Weighted clusters for the mixed-field Ising antiferromagnet on the Lieb lattice, g = 2, h = 1

Spins 1/2 with Pauli matrices X, Y, Z sit on the infinite Lieb lattice (a square lattice with an extra site on every bond). Its 2D cell has three sites (A, B1, B2), and B1(0,1) is B1 shifted by (0,1) cells. Each cell's four bonds are equivalent, with J = 1: A–B1, A–B1(0,1), A–B2, A–B2(1,0).
H = Σ J ZᵢZⱼ − h Σ Xᵢ − g Σ Zᵢ counts each bond once, with g = 2 and h = 1. Bound the ground-state energy per site, e.

Bounds are rounded outwards (lower ones down, upper ones up). Gaps and percentages come from the printed numbers.

Let z be the mean of ⟨ZZ⟩ over the bonds, x(A), x(B) those of ⟨X⟩ over each letter's sites and m(A), m(B) those of ⟨Z⟩ over each letter's sites. Then e = (4/3)z − (1/3)x(A) − (2/3)x(B) − (2/3)m(A) − (4/3)m(B). A site's X term anticommutes with its half of its bonds plus its Z term, of norm 4 at an A site and 3 at a B site. Their squares add, so e ≥ −(1/3)√(1² + 4²) − (2/3)√(1² + 3²) ≥ −3.4826.

Any state bounds e from above. These repeat a unit along the given cell vectors, perhaps with commuting or disjoint gates on top, so that interval arithmetic can evaluate them on the infinite lattice.
optimized unit | repeated by | e ≤
three unentangled spins | (1,0) (0,1) | −2.1654
three spins with 4 commuting gates exp(−iθSᶻSᶻ), one a bond, in local axes | (1,0) (0,1) | −2.1678
one 12-site cluster | (2,0) (0,2) | −2.1673
one 12-site cluster joined by three 4-site gates | (2,0) (1,−2) | −2.1679

For Anderson's cluster bound, spread one cell's total couplings, 4 for z, −1 for x(A), −2 for x(B), −2 for m(A) and −4 for m(B), over the matching terms in a cluster, to make an operator W. Averaged over its symmetry copies, ⟨W⟩ = 3e in the ground state, so e ≥ λ/3 for its lowest eigenvalue λ. The weights can be tuned, and other terms added with weights that cancel over equivalent places, since neither changes that average. These are five of 44 clusters tried with tuned weights, each the best trade-off of bound and simplicity in its size range:
I, B1 with its two neighbours: B1, A, A(0,−1)
II, B1 with its two neighbours and four further sites: B1, A, A(0,−1), B2, B2(1,0), B2(0,−1), B2(1,−1)
III, an octagon: A, B1, A(0,−1), B2(0,−1), A(−1,−1), B1(−1,0), A(−1,0), B2
IV, B1 with its two neighbours and eight further sites: B1, A, A(0,−1), B2, B2(1,0), B2(0,−1), B2(1,−1), A(1,0), A(−1,0), A(1,−1), A(−1,−1)
V, an octagon with four of its eight neighbours: A, B1, A(0,−1), B2(0,−1), A(−1,−1), B1(−1,0), A(−1,0), B2, B1(−1,1), B1(−1,−1), B1(0,1), B1(0,−1)

The table has certified lower bounds on e, with the number of free weights in brackets. The gap is from a row's best bound to the best trial state's energy, relative to that energy's magnitude, 2.1679.
cluster | sites | bonds | equal weights | tuned weights | added pair terms | added three-site terms | gap | seconds
I | 3 | 2 | −2.1702 | none free | none free | not run | 0.11% | <0.1
II | 7 | 6 | −2.1723 | −2.1686 (3) | −2.1685 (8) | −2.1685 (12) | 0.028% | 0.4
III | 8 | 8 | −2.1690 | none free | none free | none free | 0.051% | <0.1
IV | 11 | 10 | −2.2639 | −2.1684 (6) | −2.1684 (35) | not run | 0.023% | 1
V | 12 | 12 | −2.1714 | −2.1684 (6) | −2.1684 (44) | not run | 0.023% | 4
On IV, tuned weights close 99% of the gap from −2.2639 and added pair terms none.

Number the sites of I from 1 to 3. Equal weights put 2 for z on 1–2, 1–3; −0.5 for x(A) on 2, 3; −2 for x(B) on 1; −1 for m(A) on 2, 3; −4 for m(B) on 1. Interval Cholesky factorization proves W ≥ −6.5104, so e ≥ −2.1702.

The best lower bound is the table's entry for IV with tuned weights, whose certificate isn't printed. So −2.1684 ≤ e ≤ −2.1679. Diagonalizing 12 sites with periods (2,0) (0,2) gives an uncertified −2.1680.

Retuning cluster IV, without added terms, at other values of h gives these bounds, beside some of its uncertified means:
h | e ≥ | x(A) | x(B)
0.25 | −2.0105 | 0.12 | 0.06
0.5 | −2.0418 | 0.25 | 0.13
0.75 | −2.0943 | 0.37 | 0.19
1.25 | −2.2646 | 0.60 | 0.34
1.5 | −2.3834 | 0.71 | 0.43
2 | −2.6874 | 0.87 | 0.60
Used as a trial state at another h, the original ground state has energy e + (−(1/3)x(A) − (2/3)x(B))(h − 1), which can't be below that row's bound. Since e ≤ −2.1679, h = 1.25 gives (1/3)x(A) + (2/3)x(B) ≤ (−2.2646 + 2.1679)/(−0.25) ≤ 0.387 and h = 0.75 gives (1/3)x(A) + (2/3)x(B) ≥ (−2.0943 + 2.1679)/0.25 ≥ 0.294.